Two bosons and an impurity in a one-dimensional trap

Two identical bosons A of mass 1 and an atom B of mass 2 move on a continuous line, each in a harmonic trap with ħ = ω = 1. Pairs repel by gδ(x − x′), with g(AA) = 0.5 and g(AB) = 5. E is the lowest level of odd parity of the internal motion, without the centre of mass's ½.

Bounds are rounded outwards (lower ones down, upper ones up). Gaps come from the printed numbers.

In mass-scaled coordinates this is a plane oscillator, where a pair of reduced mass μ makes a δ line of strength γ = g√μ: 0.5√(1/2) = 0.35355 for AA and 5√(2/3) = 4.0825 for AB. Each ordering fills a wedge of angle φ, with cos²φ = (1/2) × (2/3)/1² = 1/3 (54.736°) for AAB and cos²φ = (2/3) × (2/3)/2² = 1/9 (70.529°) for ABA. Free levels are 2, 4, 4, 6, 6, 6, 8, 8, …, and hard cores on all three pairs give 1 + 180°/54.736° in AAB, so 2 ≤ E ≤ 4.289.

In the free state with (1, 0) quanta along and across AA, √π V = 0.35355 + 2 × 4.0825 × 1/3 ≈ 3.075, so first order estimates 2 + 3.075/√π = 3.735.

Weinstein weakens each line by letting it act on only n Hermite modes. With G their free resolvent, each negative eigenvalue of 1/γ + G(ε) is a level lifted above ε. Take ε = 2.69 and the mode x exp(−x²/2), which leaves 1.19 for the motion across. On one line G = Γ(−0.345)/2Γ(0.155) = −0.3317. Between lines whose directions differ by θ, √π G = Σⱼ C(2j, j) 4⁻ʲ cos²ʲ⁻¹θ (cos²θ − 2j sin²θ)/(2j + 2 − ε):
AA and AB, θ = 54.736°: √(1/3) × [−1/0.69 − (1/2)/1.31 − (7/24)/3.31 − (55/432)/5.31 − (175/3456)/7.31 + …], so the whole series gives G = −0.6361
AB and the other AB, θ = 180° − 70.529°: −√(1/9) × [−1/0.69 − (5/6)/1.31 − (31/216)/3.31 − (235/11664)/5.31 − 0.00263/7.31 + …], so G = 0.4011.
On AA and the normalized sum of the AB modes (whose coupling to AA gains √2), 1/γ + G = [[2.8284 − 0.3317, −0.8996], [−0.8996, 0.2449 − 0.3317 + 0.4011]], with eigenvalues −0.0087 and 2.82. Of one free level under 2.69, none can stay, so E ≥ 2.69. At 2.74, [[2.562, −0.862], [−0.862, 0.366]] lifts zero of one, too few.

Rayleigh–Ritz with polynomials in each wedge's polar coordinates gives upper bounds. Gaps are relative to the shift from 2, about 0.705.
n | trial functions | lower | upper | gap | time
1 | 4 | 2.69 | 2.85 | 23% | 60 ms
2 | 12 | 2.7038 | 2.7064 | 0.37% | 70 ms
4 | 40 | 2.70484 | 2.70507 | 0.033% | 80 ms
8 | 84 | 2.705004 | 2.705044 | 0.0057% | 0.12 s
16 | 180 | 2.7050347 | 2.7050423 | 0.0011% | 0.23 s
32 | 288 | 2.7050407 | 2.7050423 | 0.00023% | 0.52 s
So 2.7050407 ≤ E ≤ 2.7050423. Eight modes give 2.473 without AA (whose trial ⟨V⟩ is 0.207) and 2.174 without AB (whose trial ⟨V⟩ is 0.142).

The same methods enclose the other low levels of this symmetry.
level | free | bounds (lower at n = 8) | all cores hard
second | 4 | [4.64688, 4.64701] | 1 + 360°/70.529° ≈ 6.104 in ABA
third | 4 | [5.422755, 5.422757] | 3 + 180°/54.736° ≈ 6.289 in AAB
fourth | 6 | [6.095827, 6.095828] | 1 + 360°/54.736° ≈ 7.577 in AAB
fifth | 6 | [6.60497, 6.60525] | 3 + 360°/70.529° ≈ 8.104 in ABA
sixth | 6 | [7.359331, 7.359339] | 5 + 180°/54.736° ≈ 8.289 in AAB

Scaling all couplings:
g(AA), g(AB) | lower at n = 16 | upper
0.05, 0.5 | 2.1492550 | 2.1492552
0.25, 2.5 | 2.4856873 | 2.4856901
1, 10 | 2.974741 | 2.974756
5, 50 | 3.748404 | 3.748418